How a potential on C5 polarizes the rest of 2-aminooxazole

2-Aminooxazole, C₃H₄N₂O, has the SMILES Nc1ncco1, whose order numbers its heavy atoms. It is held planar, with these (y, z) in Å: N1 (0.01, 1.96), C2 (0.09, 0.60), N3 (1.17, −0.13), C4 (0.66, −1.43), C5 (−0.69, −1.41), O6 (−1.08, −0.08), H on N1 (0.86, 2.50), H on N1 (−0.88, 2.42). The other hydrogens lie on the outer bisectors, with C–H = 1.09 Å. Ĥ is the Coulomb Hamiltonian of 8 π electrons (36 more are frozen) in 6 orbitals: π₁² π₂² π₃² π₄² of Hartree–Fock (RHF) in cc-pVDZ, and the 2 virtual π combinations closest to the STO-3G space. Its rounded integrals define a finite-basis problem, not the continuum one. Energies are in Eh, with totals counted from E(RHF) = −299.695 Eh. The Fock levels are π₁ −0.660 (50% on O6), π₂ −0.492 (55% on N1), π₃ −0.430 (36% on N3), π₄ −0.302 (37% on C5), π₅ 0.269 (36% on C2) and π₆ 0.345 (33% on C4). Percentages are uncertified weights of orbitals on atoms and, below, of vectors in excitations i → a of the RHF determinant (only the largest are listed).

ψ is the lowest of 105 ¹A′ states (in Cs), with energy E₀. Let O_b be the number of π electrons on atom b, in Löwdin-orthogonalized projections of the valence STO-3G functions. Adding −εO_a to Ĥ, where a is C5, changes ⟨O_b⟩ by εR_b to first order. Bound R_b, first when b is N1. Bounds are rounded outwards. Widths are taken from the printed bounds; other table entries, intermediate steps and diagnostics use unrounded values.

As an exception, the self-response's ratio to the uncoupled one comes from the printed numbers. Its range is rounded outwards.

R_b = 2⟨f|K⁻¹|g⟩, where K = Ĥ − E₀, and f and g are the parts of O_aψ and O_bψ orthogonal to ψ. An untimed diagonalization, then verified, supplies ψ and the gap in K ⪰ Δ for each symmetry in which f has a part:
symmetry | states | lowest state | Δ | f consists of | ‖f‖ | ‖g‖ | ⟨f, g⟩
¹A′ | 104 | 54% π₄ → π₅ | 0.349 | 36% π₄ → π₅ and 22% π₄ → π₆ | 0.5897 | 0.3757 | −0.0064

For any x and y, with residuals r = f − Kx and s = g − Ky, J = ⟨f, y⟩ + ⟨x, s⟩ is off by ⟨r|K⁻¹|s⟩. As ‖2K⁻¹ − 1/Δ‖ ≤ 1/Δ, R_b lies in 2J + (⟨r, s⟩ ± ‖r‖‖s‖)/Δ (Barnsley–Robinson). With x = y = 0 this is (−0.006362 ± 0.5897×0.3757)/0.349 ≈ [−0.66, 0.62]. Taking x = f/ω, with f's mean excitation energy ω = 0.503, and y likewise, gives −0.0522 + (−0.004082 ± 0.1506×0.08141)/0.349 ≈ [−0.100, −0.028]. Later rows make J stationary in larger spaces: the span of O_cψ over all atoms c, or excitations of the determinant. Widths are relative to the uncertified R_b = −0.0752.
x and y | dimension | ms | 2J | centre shift | ± | R_b | relative width | R_a
x = y = 0 | 0 | 0.4 | 0 | −0.018 | 0.635 | [−0.66, 0.62] | 1700% | [0.00, 2.00]
x ∝ f, y ∝ g | 1 | 0.3 | −0.0522 | −0.0117 | 0.0351 | [−0.100, −0.028] | 96% | [1.38, 1.52]
span of all O_cψ | 5 | 0.6 | −0.0648 | −0.0083 | 0.0238 | [−0.097, −0.049] | 64% | [1.39, 1.52]
singles | 8 | 0.4 | −0.06 | −0.019 | 0.224 | [−0.31, 0.15] | 612% | [1.31, 1.83]
up to doubles | 44 | 0.5 | −0.074 | −0.003 | 0.119 | [−0.20, 0.05] | 332% | [1.38, 1.73]
up to triples | 84 | 0.5 | −0.0753 | 0.0001 | 0.0077 | [−0.083, −0.067] | 21% | [1.466, 1.478]

The 5 vectors made from the correlated ψ give an interval 5.2 times narrower than the 44 excitations of the determinant.

For all atoms, beside the uncertified sum over uncoupled RHF orbitals:
b | bonds from C5 | ⟨f, g⟩ | uncoupled | x ∝ f, y ∝ g | span of all O_cψ | up to triples | first of all the trial spaces to fix the sign
C5 | 0 | 0.3477 | 1.456 | [1.38, 1.52] | [1.39, 1.52] | [1.466, 1.478] | x ∝ f, y ∝ g
C4 | 1 | −0.2582 | −1.128 | [−1.073, −0.981] | [−1.073, −0.987] | [−1.0426, −1.0332] | x ∝ f, y ∝ g
O6 | 1 | −0.0672 | −0.064 | [−0.282, −0.194] | [−0.276, −0.198] | [−0.249, −0.232] | x ∝ f, y ∝ g
C2 | 2 | −0.0184 | −0.160 | [−0.25, −0.10] | [−0.26, −0.12] | [−0.204, −0.187] | x ∝ f, y ∝ g
N3 | 2 | 0.0024 | −0.066 | [0.00, 0.13] | [0.02, 0.13] | [0.068, 0.087] | span of all O_cψ
N1 | 3 | −0.0064 | −0.038 | [−0.100, −0.028] | [−0.097, −0.049] | [−0.083, −0.067] | x ∝ f, y ∝ g

Alternation of the sign with the number of bonds provably fails at C2. The uncoupled estimate has the wrong sign at N3. By the best bounds on R_a, the self-response is 1.00 to 1.02 times the uncoupled one.